Bounds on the lowest ²B₂ and ⁴B₂ levels of Li₃⁶⁺ (isosceles triangle with apex angle 150°, R = 0.8 bohr)

Three electrons move in the continuum around fixed nuclei: Li(1) and Li(3) are each a distance R from Li(2), at an angle of 150°, where R = 0.8. In atomic units Ĥ = h₁ + h₂ + h₃ + 1/r₁₂ + 1/r₁₃ + 1/r₂₃, with h = −∇²/2 − 3/r_Li(1) − 3/r_Li(2) − 3/r_Li(3). Energies omit the nuclear repulsion, 2·9/0.8 + 9/1.5455 ≈ 28.323. The point group is C2v, with Li(1) at (0, 0.77, −0.07), Li(2) at (0, 0, 0.14) and Li(3) at (0, −0.77, −0.07). In each of the sectors ²B₂ (transforming like y) and ⁴B₂, the levels are E₀ ≤ E₁ ≤ …, with each multiplet counted once. Enclose E₀.

Bounds are rounded outwards (lower ones and ρ down, upper ones up). Percentage gaps come from the printed numbers.

The simplest bound unites the centres. With the hydrogen-like g_A = −∇²/2 − 9/r_A, h = (1/3)g_Li(1) + (1/3)g_Li(2) + (1/3)g_Li(3), so dropping the repulsion and filling each g's shells gives at least −91.125 for doublets (1s² 2s) and −60.75 for quartets (1s 2s 2p). The states of h below −1.8 are counted by the eigenvalues above 1 of its Birman–Schwinger kernel. Expanding that in 1950 Sturmians, with a bound on the rest, shows that eigenvalue number 32 is at most 0.976, so there are only 31: 13×a₁ + 8×b₂ + 7×b₁ + 3×a₂. Gaussian orbitals |i⟩ approximate those, and 5×a₁ + 3×b₁ + 3×b₂ + a₂ more allow for correlation. Bounds on their residuals prove h ≥ Σ eᵢ|i⟩⟨i| − 1.8(1 − P), where P projects on all 43. These are the main ones used below, with their radius about the centre of charge, their mean inverse distance from each kind of centre (which shows where they sit) and their e:

orbital | √⟨r²⟩ | ⟨1/r_Li(1)⟩ | ⟨1/r_Li(2)⟩ | e
1a₁ | 0.586 | 1.48 | 2.81 | −12.372
1b₂ | 0.865 | 2.01 | 1.32 | −9.904
2a₁ | 0.904 | 1.73 | 1.96 | −7.867
1b₁ | 0.998 | 0.98 | 1.27 | −6.196
3a₁ | 1.0 | 1.02 | 1.25 | −6.088
4a₁ | 1.4 | 0.86 | 0.96 | −4.856
2b₂ | 1.3 | 0.92 | 0.92 | −4.441
1a₂ | 1.4 | 0.90 | 0.87 | −4.368
3b₂ | 1.8 | 0.81 | 0.74 | −4.073
5a₁ | 1.6 | 0.68 | 0.78 | −3.670

Without repulsion a configuration has its bare energy, the sum of its e. Bazley's projection restores part of the repulsion: by Cauchy–Schwarz, 1/r₁₂ is at least the operator that is (Q r₁₂ Q)⁻¹ on a set Q of orbital pairs and 0 elsewhere. One use of it is to split Ĥ into pairs, as half the sum of hᵢ + hⱼ + 2/rᵢⱼ. Each term is then above −20.384 (³B₂) as a triplet and −21.723 (¹A₁) as a singlet. That gives (3/4)(−20.384 − 21.723) ≥ −31.581 for doublets, which have on average 3/2 pairs of each kind, and (3/2)(−20.384) ≥ −30.576 for quartets, whose three pairs are all triplets. With the three projected repulsions kept together, a state with an electron outside P is only known to lie above the other two electrons' bound plus that electron's −1.8. That is a ceiling on the bounds, at −23.151 − 1.8 = −24.951 for doublets and −21.310 − 1.8 = −23.110 for quartets. With all pairs in Q, the sectors with the lowest bounds are:

sector | lowest configuration | bare | configurations | E₀ ≥
²B₂ | (1a₁)² 1b₂ | −12.372 − 12.372 − 9.904 = −34.648 | 6720 | −30.878
²A₁ | (1a₁)² 2a₁ | −12.372 − 12.372 − 7.867 = −32.611 | 7084 | −28.985
²B₁ | (1a₁)² 1b₁ | −12.372 − 12.372 − 6.196 = −30.940 | 6524 | −27.370
²A₂ | (1a₁)² 1a₂ | −12.372 − 12.372 − 4.368 = −29.112 | 6160 | −25.998
⁴B₂ | 1a₁ 1b₂ 2a₁ | −12.372 − 9.904 − 7.867 = −30.143 | 3129 | −27.274
⁴A₂ | 1a₁ 1b₂ 1b₁ | −12.372 − 9.904 − 6.196 = −28.472 | 2996 | −25.665
⁴A₁ | 1a₁ 1b₂ 2b₂ | −12.372 − 9.904 − 4.441 = −26.717 | 3164 | −24.230
⁴B₁ | 1a₁ 1b₂ 1a₂ | −12.372 − 9.904 − 4.368 = −26.644 | 3052 | −24.185

The next bare energies in ²B₂ are 1a₁ 1b₂ 2a₁ at −30.143, (1a₁)² 2b₂ at −29.185 and (1a₁)² 3b₂ at −28.817. The next bare energies in ⁴B₂ are 1a₁ 1b₂ 3a₁ at −28.364, 1a₁ 1b₂ 4a₁ at −27.132 and 1a₁ 1b₂ 5a₁ at −25.946. With Q limited to pairs of the lowest orbitals (33 s in all), the ceiling and the first two levels' bounds are:

orbitals | ²B₂ ceiling | E₀ ≥ | E₁ ≥ | ⁴B₂ ceiling | E₀ ≥ | E₁ ≥
2 | −25.154 | −31.294 | −29.274 | −23.206 | −29.274 | −27.495
3 | −25.090 | −31.167 | −27.732 | −23.164 | −27.504 | −27.453
4 | −25.084 | −31.161 | −27.726 | −23.164 | −27.504 | −27.453
6 | −25.058 | −31.120 | −27.700 | −23.157 | −27.491 | −25.771
9 | −25.053 | −31.076 | −26.874 | −23.143 | −27.445 | −25.715
13 | −25.043 | −31.066 | −26.832 | −23.142 | −27.429 | −25.704
31 | −25.028 | −31.029 | −26.767 | −23.134 | −27.388 | −25.652
37 | −25.008 | −30.989 | −26.727 | −23.130 | −27.368 | −25.631
43 | −24.951 | −30.878 | −26.540 | −23.110 | −27.274 | −25.570

For a normalized ψ of K symmetrized correlated Gaussians, λ = ⟨Ĥ⟩ is an upper bound and r = (Ĥ − λ)ψ is the residual. If λ < ρ ≤ E₁, then (Ĥ − E₀)(Ĥ − ρ) ≥ 0, which gives Temple's E₀ ≥ λ − ‖r‖²/(ρ − λ). Even with half its kinetic energy, h is certified to stay above −17.4. So with T the electrons' kinetic energy and any s > 0, Ĥ + c ≥ (T + s)/2 for c = 52.2 + s/2. Dividing the product by Ĥ + c discounts the residual's short wavelengths, and gives the weighted bound E₀ ≥ λ − μ(ρ + c)/(ρ − λ) for a certified μ ≥ 2⟨r|(T + s)⁻¹|r⟩. Both norms are rounded up far enough to cover the rounding of λ.

²B₂ has ρ = −26.54, s = 10 and c = 57.2:

K | λ | ‖r‖² | μ | Temple's bound | weighted bound | seconds
4 | −30.225 | 69.3 | 0.724 | −49.1 | −36.249 | 0.3
8 | −30.503 | 54.4 | 0.356 | −44.3 | −33.258 | 0.7
16 | −30.624 | 38.7 | 0.158 | −40.11 | −31.811 | 1.6
32 | −30.684 | 21.5 | 0.0456 | −35.88 | −31.022 | 3.9
64 | −30.7007 | 12.6 | 0.0126 | −33.73 | −30.7936 | 13
128 | −30.7050 | 6.47 | 0.00270 | −32.26 | −30.7249 | 51
256 | −30.70597 | 3.23 | 0.000575 | −31.482 | −30.71021 | 190

In the last row ρ − λ = 4.16597, so the weighted bound subtracts 0.000575·30.66/4.16597 ≤ 0.00424.

⁴B₂ has ρ = −25.57, s = 10 and c = 57.2:

K | λ | ‖r‖² | μ | Temple's bound | weighted bound | seconds
4 | −26.859 | 66.6 | 0.485 | −78.6 | −38.761 | 0.2
8 | −27.058 | 55.1 | 0.235 | −64.1 | −32.054 | 0.5
16 | −27.145 | 37.5 | 0.0798 | −51.0 | −28.748 | 1.2
32 | −27.179 | 18.0 | 0.0233 | −38.4 | −27.638 | 3.5
64 | −27.188 | 9.89 | 0.00603 | −33.31 | −27.306 | 14
128 | −27.1905 | 5.33 | 0.00138 | −30.48 | −27.2175 | 53
256 | −27.19098 | 2.62 | 0.000296 | −28.81 | −27.19676 | 210

In the last row ρ − λ = 1.62098, so the weighted bound subtracts 0.000296·31.63/1.62098 ≤ 0.00578.

Here are the lower bounds together. In brackets is each one's gap to the best upper bound, relative to the ionization energy (the ion's ground energy, from a separate trial function, less this level's upper bound: −23.042 + 30.705 = 7.663 for ²B₂) and the mean electron repulsion (2.846 for ⁴B₂).

method | ²B₂ | ⁴B₂
united centres | −91.125 (788%) | −60.75 (1179%)
bare | −34.648 (51%) | −30.143 (104%)
pairs | −31.581 (11%) | −30.576 (119%)
Bazley, 43 orbitals | −30.878 (2.2%) | −27.274 (2.9%)
Temple | −31.482 (10%) | −28.81 (57%)
weighted | −30.71021 (0.055%) | −27.19676 (0.20%)
E₀ ∈ | [−30.71021, −30.70597] | [−27.19676, −27.19098]

⁴B₂ − ²B₂ is in [3.50921, 3.51923], and the first row whose bound on ⁴B₂ proves that order is "bare". Adding at least 28.323 for the centres puts ²B₂ above −2.388, at least 11.112 above separated ground-state Li²⁺ + Li²⁺ + Li²⁺ (−9/2 − 9/2 − 9/2 = −13.5). Adding at least 28.323 for the centres puts ⁴B₂ above 1.126, at least 14.626 above separated ground-state Li²⁺ + Li²⁺ + Li²⁺. The lowest doublet is ²B₂, as the same methods give ²A₁ ≥ −28.985, ²B₁ ≥ −27.370 and ²A₂ ≥ −25.998. The lowest quartet is ⁴B₂, as the same methods give ⁴A₂ ≥ −25.665, ⁴A₁ ≥ −24.230 and ⁴B₁ ≥ −24.185. The last trial functions have these means, which are not bounds (Σ runs over the electrons or their pairs, and equivalent centres are averaged):

state | kinetic energy | r₁₂ | Σ1/rᵢⱼ | Σ1/r_Li(1) | Σ1/r_Li(2)
²B₂ | 14.532 | 1.05 | 3.680 | 4.993 | 6.320
⁴B₂ | 18.385 | 1.25 | 2.846 | 5.124 | 5.892